Counting the levels of PH¹⁵⁺ under −50/9 at R = 1.2

An electron in ℝ³ has H = −½Δ − 15/r_A − 1/r_B in atomic units, with A and B fixed 1.2 apart. How many states, not counting spin, lie below E = −50/9?

Intervals for energies are rounded outwards (lower ends down, upper ends up). The percentage comes from the printed numbers.

The united atom, of charge 16, has n < 24/5 there, or 1 + 4 + 9 + 16 = 30 states. The classical phase space holds 35.8. None of this is a proof.

With ξ = (r_A+r_B)/1.2, η = (r_B−r_A)/1.2 and axial angular momentum ±m, 2r_Ar_B(H + 50/9) splits into
X = −∂(ξ²−1)∂ + m²/(ξ²−1) + 4(ξ²−1) − 19.2ξ and Y = −∂(1−η²)∂ + m²/(1−η²) + 4(1−η²) − 16.8η.
Its positive prefactor keeps the number of negative directions, so each pair of eigenvalues with αᵢ + βⱼ < 0 is one level under −50/9, whose united-atom name has l = j+m and n = i+l+1. On Laguerre and Legendre series X and Y are diagonal plus squares. Dropping all squares gives αᵢ ≥ 4(2i+m+1) − m²/4 − 37.44 and βⱼ ≥ l(l+1) − 16.8. Keeping the squares among the first N and L coefficients raises these floors, and setting the other coefficients to zero gives ceilings. That brackets the number of levels at each m:
N | L | m=0 | m=1 | m=2 | m=3 | m≥4 | states | time
0 | 0 | 0–34 | 0–25 | 0–15 | 0–9 | 0–6 | 0–144 | 1 ms
2 | 3 | 5–27 | 5–17 | 3–9 | 1–3 | 0 | 23–85 | 7 ms
3 | 5 | 9–18 | 6–10 | 3 | 1 | 0 | 29–46 | 7 ms
4 | 7 | 10–13 | 6–7 | 3 | 1 | 0 | 30–35 | 10 ms
5 | 9 | 10–11 | 6 | 3 | 1 | 0 | 30–31 | 10 ms
6 | 12 | 10 | 6 | 3 | 1 | 0 | 30 | 10 ms

Here are the eigenvalues, each certified to a unit in its last place, and the last β with which each α has a negative sum. All of them grow with m, so the first empty m ends the list.
m = 0: α = −23.0, −16.7, −8.8, 2.1, 15.3, …; β = −10.4, 1.5, 10.9, 17.2, 23.8, …. −23.0 pairs up to 17.2 (1sσ to 4fσ); −16.7 pairs up to 10.9 (2sσ to 4dσ); −8.8 pairs up to 1.5 (3sσ, 4pσ); 2.1 pairs up to −10.4 (4sσ).
m = 1: α = −22.3, −14.1, −4.2, 8.0, …; β = −3.7, 7.2, 15.8, 23.6, …. −22.3 pairs up to 15.8 (2pπ to 4fπ); −14.1 pairs up to 7.2 (3pπ, 4dπ); −4.2 pairs up to −3.7 (4pπ).
m = 2: α = −21.2, −11.3, 0.2, …; β = 3.6, 13.9, 23.0, …. −21.2 pairs up to 13.9 (3dδ, 4fδ); −11.3 pairs up to 3.6 (4dδ).
m = 3: α = −19.6, −8.3, …; β = 11.7, 22.1, …. −19.6 pairs up to 11.7 (4fφ).
m = 4: α = −17.9, …; β = 21.0, …. No sum is negative.
That makes exactly 10 + 2×(6 + 3 + 1) = 30 states.

The last level in is 4sσ, in [−7.45, −7.44], and the first out is 5fσ, in [−5.40, −5.39]. Phase space was 19% too high.

At R = 2.4, X's last terms become 16(ξ²−1) − 38.4ξ, and Y's 16(1−η²) − 33.6η.
m = 0: α = −35.6, −24.5, −8.9, 10.1, 31.8, …; β = −22.9, −2.6, 14.5, 27.7, 35.1, 42.5, …. −35.6 pairs up to 35.1 (1sσ to 5gσ); −24.5 pairs up to 14.5 (2sσ to 4dσ); −8.9 pairs up to −2.6 (3sσ, 4pσ); 10.1 pairs up to −22.9 (4sσ).
m = 1: α = −31.6, −17.7, −0.3, 20.2, …; β = −12.0, 6.9, 22.4, 33.7, …. −31.6 pairs up to 22.4 (2pπ to 4fπ); −17.7 pairs up to 6.9 (3pπ, 4dπ); −0.3 pairs up to −12.0 (4pπ).
m = 2: α = −27.1, −11.0, 8.2, …; β = −0.7, 16.8, 30.9, …. −27.1 pairs up to 16.8 (3dδ, 4fδ); −11.0 pairs up to −0.7 (4dδ).
m = 3: α = −22.3, −4.2, …; β = 11.0, 27.4, …. −22.3 pairs up to 11.0 (4fφ).
m = 4: α = −17.2, …; β = 23.3, …. No sum is negative.
That makes exactly 11 + 2×(6 + 3 + 1) = 31 states. From R = 1.2, the list gains 5gσ.

At R = 4.8, X's last terms become 64(ξ²−1) − 76.8ξ, and Y's 64(1−η²) − 67.2η.
m = 0: α = −65.1, −38.7, −7.6, 27.2, 65.2, …; β = −48.3, −11.9, 20.9, 49.6, 72.7, …. −65.1 pairs up to 49.6 (1sσ to 4fσ); −38.7 pairs up to 20.9 (2sσ to 4dσ); −7.6 pairs up to −11.9 (3sσ, 4pσ); 27.2 pairs up to −48.3 (4sσ).
m = 1: α = −53.1, −24.2, 8.9, 45.4, …; β = −29.2, 5.5, 36.4, 62.7, …. −53.1 pairs up to 36.4 (2pπ to 4fπ); −24.2 pairs up to 5.5 (3pπ, 4dπ); 8.9 pairs up to −29.2 (4pπ).
m = 2: α = −40.9, −9.7, 25.3, …; β = −10.0, 23.0, 51.9, …. −40.9 pairs up to 23.0 (3dδ, 4fδ); −9.7 pairs up to −10.0 (4dδ).
m = 3: α = −28.4, 4.9, …; β = 9.5, 40.7, …. −28.4 pairs up to 9.5 (4fφ).
m = 4: α = −15.7, …; β = 29.2, …. No sum is negative.
That makes exactly 10 + 2×(6 + 3 + 1) = 30 states.